How much charge puts NH⁷⁺'s 3dδ level at −3.125?

An electron in ℝ³ has H = −½Δ − λ(7/r_A + 1/r_B) in atomic units, with A and B fixed 2 apart. 3dδ is the lowest level with axial angular momentum 2. We enclose the coupling λ at which its energy is −3.125.

Bounds are rounded outwards (lower ones down, upper ones up), and the denominator ⟨P·WP⟩ is rounded down. Gaps come from the printed bounds.

Put ξ = (r_A+r_B)/2, η = (r_B−r_A)/2 and ψ = (x+iy)²e^(−2.5ξ)P(ξ,η), with AB along z. Times 2r_Ar_B, the equation becomes LP = λWP, with W = 16ξ + 12η ≥ 4 and
LP = −(ξ²−1)(P_ξξ − 5P_ξ) − 6ξ(P_ξ − 2.5P) − (1−η²)(P_ηη − 6.25P) + 6ηP_η.
L is symmetric for the weight [(ξ²−1)(1−η²)]²e^(−5ξ), under which ξ and η are independent, with ⟨ξ⟩ = 73/43, ⟨ξ²⟩ = 653/215, ⟨η²⟩ = 1/7, ⟨η⁴⟩ = 1/21, ⟨η⁶⟩ = 5/231, ⟨η⁸⟩ = 5/429, ⟨η¹⁰⟩ = 1/143 and ⟨η¹²⟩ = 1/221.

λ is the lowest eigenvalue of this problem, and Temple's bound needs a floor ρ under the second. The values of 1/λ are the eigenvalues of the attraction relative to −½Δ + 3.125. For one charge Z they are (2/5)Z times 1/3 (once), 1/4, 1/5, …, from hydrogen's levels at m = 2. By Weyl's inequality, the sum's second is at most A's second plus B's first. So 1/λ₂ ≤ (14/5)(1/4) + (2/5)(1/3), and ρ = 6/5 will do. Adding the two top ones already gives λ ≥ 15/16.

L acts as
L(1) = 6.25 + 15ξ − 6.25η²,
L(η) = 12.25η + 15ξη − 6.25η³,
L(η²) = −2 + 20.25η² + 15ξη² − 6.25η⁴,
L(η³) = −6η + 30.25η³ + 15ξη³ − 6.25η⁵,
L(η⁴) = −12η² + 42.25η⁴ + 15ξη⁴ − 6.25η⁶,
so P = 4 + 8η + 10η² + 8η³ + 3η⁴ has LP = 5 + 60ξ + 50η + 120ξη + 141.5η² + 150ξη² + 192η³ + 120ξη³ + 64.25η⁴ + 45ξη⁴ − 50η⁵ − 18.75η⁶ and WP = 64ξ + 48η + 128ξη + 96η² + 160ξη² + 120η³ + 128ξη³ + 96η⁴ + 48ξη⁴ + 36η⁵.
Then ⟨P·LP⟩/⟨P·WP⟩ ≈ 1686.63/1693.54, the mean, is between 0.9959 and 0.996, so λ ≤ 0.996. The residual f = LP − WP is
5 − 4ξ + 2η − 8ξη + 45.5η² − 10ξη² + 72η³ − 8ξη³ − 31.75η⁴ − 3ξη⁴ − 86η⁵ − 18.75η⁶.
Averaged over η, f² is about 135.08 − 160.56ξ + 51.360ξ², and its exact coefficients give ⟨f²⟩ ≤ 18.5. The variance is at most ⟨f²/W⟩/⟨P·WP⟩, and W ≥ 4 puts that under 18.5/(4×1693.54) ≤ 0.00274. Temple's bound, mean − variance/(ρ − mean), is λ ≥ 0.9959 − 0.00274/(6/5 − 0.996) ≥ 0.982.

Goerisch's device recovers what W ≥ 4 wastes: for any polynomial w, ⟨f²/W⟩ ≤ 2⟨fw⟩ − ⟨Ww²⟩ + ⟨(f−Ww)²⟩/4. From 4.63 at w = 0, the best w of degrees (0,1) in ξ and η gives 3.67 (λ ≥ 0.9852), (1,2) gives 2.21 (λ ≥ 0.9895), (1,4) gives 0.938 (λ ≥ 0.9931), (2,6) gives 0.607 (λ ≥ 0.9941) and (4,8) gives 0.595 (λ ≥ 0.9941).

At w = 0, dropping any term but the 4 from 4 + 8η + 10η² + 8η³ + 3η⁴ leaves only λ ≤ 1.08 without 8η, only λ ≤ 1.04 without 10η², [0.59, 1.02] without 8η³ and [0.953, 0.997] without 3η⁴.

Lehmann's method maximizes Temple's bound over all P of given degrees in ξ and η, still with ρ = 6/5. The small w has the same degrees as P, and the large w, which the gap refers to, one more in ξ and two more in η. Each row raises whichever degree turns out to help more.
degrees | λ ≥ (small w) | λ ≥ (large w) | λ ≤ | gap/λ | time
(0,0) | none | 0.435 | 1.135 | 70% | 1 ms
(0,1) | 0.690 | 0.946 | 1.030 | 8.4% | 2 ms
(0,2) | 0.943 | 0.983 | 1.002 | 1.9% | 3 ms
(0,3) | 0.9814 | 0.9923 | 0.9963 | 0.40% | 4 ms
(0,4) | 0.9896 | 0.9945 | 0.9958 | 0.13% | 5 ms
(1,4) | 0.99431 | 0.99503 | 0.99540 | 0.037% | 20 ms
(1,5) | 0.995110 | 0.995296 | 0.995353 | 0.0057% | 20 ms
(2,5) | 0.995261 | 0.995322 | 0.995348 | 0.0026% | 50 ms
(2,6) | 0.9953298 | 0.9953417 | 0.9953453 | 0.00036% | 70 ms

By scaling, charges 7 and 1 at the distance 2λ have the energy (−3.125)/λ². By the virial theorem, distance times energy falls as they part, so NH⁷⁺ at 2 has 3dδ below (−3.125)/0.995346 ≤ −3.139.